Two-sided bounds on the ionization energies of ClCP

ClCP is linear, in the order Cl–C–P along z. It has Cl–C = 1.65 Å and C–P = 1.55 Å. Ĥ is the Coulomb Hamiltonian of 10 electrons (28 more are frozen) in 9 orbitals: 3π⁴ 11σ² 4π⁴ of Hartree–Fock (RHF) in cc-pVDZ, and the 4 virtual combinations closest to the STO-3G space. Its rounded integrals define a finite-basis problem, not the continuum one. Energies are in eV, with totals counted from E(RHF) = −838.042 Eh. The Fock levels are 3π −14.87 (78% on Cl), 11σ −13.71 (78% on P), 4π −10.00 (47% on P), 5π 5.28 (50% on P), 12σ 8.22 (46% on C) and 13σ 19.37 (49% on P). Percentages are uncertified weights of orbitals on atoms and, below, of vectors in excitations i → a of the RHF determinant (only the largest are listed).

ψ is the lowest of 1386 ¹A₁ states (in C₂v). Bound the vertical ionization energies I₁ ≤ I₂ ≤ …, counted within each symmetry, to ²B₂ and ²A₁ states of ClCP⁺ in the same orbitals, with trial spaces of up to n + 1 holes and n particles (1h, 2h1p, …) and sharp floors under higher levels. Bounds are rounded outwards. Widths are taken from the printed bounds; other table entries, intermediate steps and diagnostics use unrounded values.

As exceptions, the intervals for I + ε and comparisons between bounds come from the printed numbers. In the tables, the Ritz value θ₁ is an upper bound, and so is rounded up.

A converged Temple bound fixes ψ's energy at −2.2548. Counted from there, Ritz values θ_j are upper bounds on I_j. Let W be the Gram matrix of their residuals, with W₁₁ = σ₁². Let β_m be level m + 1, rounded down after an untimed diagonalization and proved by a Cholesky factorization, so that I_(m+1) ≥ β_m. If θ_m < β_m, the eigenvalues of the m×m matrix θ_j δ_jk − W_jk/√((β_m − θ_j)(β_m − θ_k)) are lower bounds on I₁ to I_m (Lehmann; Temple for m = 1).

²B₂ has 2212 states, beginning with 91% 4π hole, 85% 3π hole, 92% 4π² → 5π and 94% 4π² → 5π, and β₁ = 13.90, β₂ = 15.67 and β₃ = 16.38. The bare 4π hole has θ = 10.003 + 2.255, and 14% of its variance is from 2h1p terms; its largest part is 27% 4π³ → 5π². At 3h2p, θ₁ = 10.283, θ₂ = 14.211, W₁₁ = 5.293, W₂₂ = 12.89 and |W₁₂| = 2.753. Temple gives I₁ ≥ 10.283 − 5.293/(13.90 − 10.283) ≈ 8.81. For m = 2 the diagonal is 10.283 − 5.293/5.387 = 9.30 and 14.211 − 12.89/1.459 = 5.38, and the coupling 2.753/√(5.387×1.459) = 0.982, so I₁ ≥ 5.14 and I₂ ≥ 9.53.
space | size | ms | θ₁ | σ₁ | I₁ ≥ (m = 1) | I₁ ≥ (m = 2) | I₁ ≥ (m = 3) | I₂ without β₁
1h | 2 | 12 | 12.26 | 7.74 | −24.24 | – | – | ≤ 17.13
2h1p | 27 | 15 | 11.85 | 7.16 | −13.12 | – | – | ≤ 15.84
3h2p | 203 | 18 | 10.29 | 2.30 | 8.81 | 5.14 | −142 | [9.53, 14.22]
4h3p | 728 | 63 | 10.24 | 1.79 | 9.35 | 9.50 | 9.64 | [11.97, 14.01]
5h4p | 1484 | 390 | 10.174 | 0.318 | 10.145 | 10.153 | 10.156 | [13.69, 13.92]
6h5p | 2009 | 1600 | 10.1718 | 0.149 | 10.1658 | 10.1677 | 10.1681 | [13.872, 13.904]
At 6h5p, m = 3 is 1.6 times as tight as Temple. At 3h2p, m = 3 is 100 times looser than Temple.

²A₁ has 2212 states, beginning with 88% 11σ hole, 72% 4π² → 12σ, 68% 4π² → 12σ and 87% 11σ 4π → 5π, and β₁ = 18.43, β₂ = 18.73 and β₃ = 19.82. The bare 11σ hole has θ = 13.707 + 2.255, and 12% of its variance is from 2h1p terms; its largest part is 49% 11σ 4π² → 5π². At 3h2p, Temple gives I₁ ≥ 13.668 − 2.853²/(18.43 − 13.668) ≈ 11.95.
space | size | ms | θ₁ | σ₁ | I₁ ≥ (m = 1) | I₁ ≥ (m = 2) | I₁ ≥ (m = 3)
1h | 1 | 6 | 15.97 | 8.11 | −10.71 | – | –
2h1p | 27 | 15 | 15.33 | 7.22 | −1.47 | – | –
3h2p | 201 | 17 | 13.67 | 2.85 | 11.95 | – | –
4h3p | 731 | 57 | 13.54 | 1.85 | 12.83 | −0.01 | 12.99
5h4p | 1481 | 400 | 13.462 | 0.429 | 13.424 | 13.104 | 13.432
6h5p | 2011 | 1300 | 13.4583 | 0.0788 | 13.4569 | 13.4570 | 13.4572
At 4h3p, m = 3 is 1.3 times as tight as Temple. At 4h3p, m = 2 is 19 times looser than Temple.

The best bounds, including those from β, compare with Koopmans' theorem (ε is the Fock level, as rounded) as follows, for the distinct tabulated levels enclosed to within 2 eV:
state | largest part | I | width/I | Koopmans' −ε | I + ε
1 ²B₂ | 91% 4π hole | [10.1681, 10.1718] | 0.036% | 10.00 | [0.1681, 0.1718]
1 ²A₁ | 88% 11σ hole | [13.4572, 13.4583] | 0.0082% | 13.71 | [−0.2528, −0.2517]
2 ²B₂ | 85% 3π hole | [13.90, 13.904] | 0.029% | 14.87 | [−0.970, −0.966]